Ground-state bootstrap of a Kerr oscillator with two-photon driving

A bosonic mode a has, with no cut-off on the number of quanta,
  H = 0.25a†³a³ − a†²a² − a†a + 2(a†² + a²) + 0.25(a†³a + a†a³).
Bound its lowest eigenvalue E₀ on both sides.

Bounds, including derived ones, are rounded outwards (lower ones down, upper ones up). Widths and growth factors come from the printed numbers, and keep two significant digits.

Means are taken in a ground state, averaged over a → −a and complex conjugation, so they are real. The equation of motion is
  [a, H] = 0.75a†²a³ + 0.75a†²a − 2a†a² + 0.25a³ + 4a† − a
For y(m, n) = ⟨a†ᵐaⁿ⟩, stationarity is the recursion
  0.75(m − n) y(m + 2, n + 2) + 0.25(m − 3n) y(m + 2, n) + 0.25(m − n)(3m + 3n − 11) y(m + 1, n + 1) + 0.25(3m − n) y(m, n + 2) − 0.25n(3n + 13) y(m + 1, n − 1) + 0.25(m − n)(m² + mn + n² − 7m − 7n + 2) y(m, n) + 0.25m(3m + 13) y(m − 1, n + 1) − 0.25n(n − 1)(n + 6) y(m, n − 2) + 0.25m(m − 1)(m + 6) y(m − 2, n) = 0
Some of its first cases, as ⟨[O, H]⟩ = 0, are
  O = a²: 1.5⟨a†²a⁴⟩ + 0.5⟨a⁴⟩ − 2.5⟨a†a³⟩ + 1.5⟨a†²a²⟩ − 4⟨a²⟩ + 9.5⟨a†a⟩ + 4 = 0
  O = a†a³: 1.5⟨a†³a⁵⟩ + 0.5⟨a†²a⁴⟩ + 2⟨a†³a³⟩ − 4⟨a⁴⟩ − 6.5⟨a†a³⟩ + 16.5⟨a†²a²⟩ + 13.5⟨a†a⟩ = 0
  O = a⁴: 3⟨a†²a⁶⟩ + ⟨a⁶⟩ + ⟨a†a⁵⟩ + 3⟨a†²a⁴⟩ − 10⟨a⁴⟩ + 25⟨a†a³⟩ + 30⟨a²⟩ = 0
  O = a†a⁵: 3⟨a†³a⁷⟩ + 0.5⟨a†a⁷⟩ + 7⟨a†²a⁶⟩ + 3.5⟨a†³a⁵⟩ − 4⟨a⁶⟩ − 9⟨a†a⁵⟩ + 35⟨a†²a⁴⟩ + 55⟨a†a³⟩ = 0
No operator lowers the ground energy, so ⟨O†[H, O]⟩ ≥ 0:
  O = a: −0.75⟨a†³a³⟩ − ⟨a†a³⟩ + 2⟨a†²a²⟩ − 4⟨a²⟩ + ⟨a†a⟩ ≥ 0
  O = a†: 0.75⟨a†³a³⟩ + ⟨a†a³⟩ + 0.25⟨a†²a²⟩ + 5.5⟨a²⟩ − 5⟨a†a⟩ − 1 ≥ 0
  O = a†a: −⟨a†a³⟩ − 8⟨a²⟩ ≥ 0
  O = a²: −1.5⟨a†⁴a⁴⟩ − 2⟨a†²a⁴⟩ + 2.5⟨a†³a³⟩ − 9.5⟨a†a³⟩ + 4⟨a†²a²⟩ − 4⟨a²⟩ ≥ 0
  O = a†²: 1.5⟨a†⁴a⁴⟩ + 2⟨a†²a⁴⟩ + 9.5⟨a†³a³⟩ + 19.5⟨a†a³⟩ − ⟨a†²a²⟩ + 32⟨a²⟩ − 31⟨a†a⟩ − 8 ≥ 0

For a short certificate, H equals −35.5 + Σ v†Gv, where the positive pivots of G's Gaussian elimination show that it is a sum of squares:
  v = (a², a†a, 1), G = [0.22897, −0.25145, 2.7212; −0.25145, 0.2814, −3.01881; 2.7212, −3.01881, 32.611], pivots ≈ 0.23, 0.0053, 0.095
    v†Gv = −0.25145(a†³a + a†a³) + 0.51037a†²a² + 2.7212(a†² + a²) − 5.75622a†a + 32.611
  v = (a†a², a†²a, a, a†), G = [0.22939, 0, −0.7346, 0.5608; 0, 0.02061, −0.05935, −0.1765; −0.7346, −0.05935, 2.532, −1.282; 0.5608, −0.1765, −1.282, 2.889], pivots ≈ 0.23, 0.021, 0.0086, 0.0028
    v†Gv = 0.25a†³a³ + 0.50145(a†³a + a†a³) − 1.51037a†²a² − 0.7212(a†² + a²) + 4.75622a†a + 2.889
So E₀ ≥ −35.5.

By themselves, squares O†O with O above degree 3 add nothing, since their leading terms can't cancel. They count in the rows that impose both ⟨O†O⟩ ≥ 0 and ⟨O†[H, O]⟩ ≥ 0. The table has the least and greatest ⟨H⟩ that the constraints allow, for all O up to a degree, from exactly checked semidefinite duals. The width between them is relative to 3.45, the best upper bound's gain over the best coherent state, whose energy is about −31.419.

constraints | free moments | lower | upper | width | seconds
squares only | 9 | −35.02 | none | — | 0.02
both, degree 3 | 11 | −35.02 | −18.35 | 4.8 | 0.06
both, degree 4 | 14 | −34.888 | −33.49 | 0.41 | 0.07
both, degree 5 | 17 | −34.87292 | −34.8668 | 0.0018 | 0.09
both, degree 6 | 20 | −34.87260 | −34.8714 | 3.5×10⁻⁴ | 0.1
both, degree 7 | 23 | −34.87247883 | −34.87162 | 2.5×10⁻⁴ | 0.4
both, degree 8 | 26 | −34.87247883 | −34.87247882 | 2.9×10⁻⁹ | 0.7

A trial state with 70 oscillator states gives E₀ ≤ −34.87247882. With constraints left out at degree 5, each bound's distance from the opposite end of the best interval, [−34.87247883, −34.87247882], grows by the factor in brackets:

restriction | lower | upper
O above degree 3 only annihilates | −34.920 (×110) | −24.97 (×1700)
O above degree 3 has at most one creation operator | −34.891 (×42) | −33.73 (×200)
⟨O†[H, O]⟩ ≥ 0 only to degree 4, stationarity kept | −34.8740 (×3.4) | −34.67 (×36)
⟨O†O⟩ only to degree 4 | −34.8790 (×15) | −34.828 (×7.8)

With ⟨H⟩ at most the trial state's energy, the constraints bound other means, beside uncertified values.

mean of | certified at degree 5 | an optimum with squares only
a†a | [5.9155, 5.9169] | 5.93
a†²a² | [31.765, 31.780] | 31.84
a†² + a² | [−10.6905, −10.6886] | −10.67

The best coherent state, rounded to a = 2.3i, gives E₀ ≤ −31.417. On the Fock states |3⟩, |5⟩, |7⟩, |9⟩, |11⟩,
  H = [−7.5, 5.5√5, 0, 0, 0; 5.5√5, −10, 3.25√42, 0, 0; 0, 3.25√42, 3.5, 22.5√2, 0; 0, 0, 22.5√2, 45, 4.25√110; 0, 0, 0, 4.25√110, 126.5],
and the vector (−0.45, 1, −0.91, 0.43, −0.12) gives E₀ ≤ −34.70. The ratio ⟨a†²a²⟩/⟨a†a⟩² is in [0.9073, 0.9082], so the number distribution is narrower than Poisson's.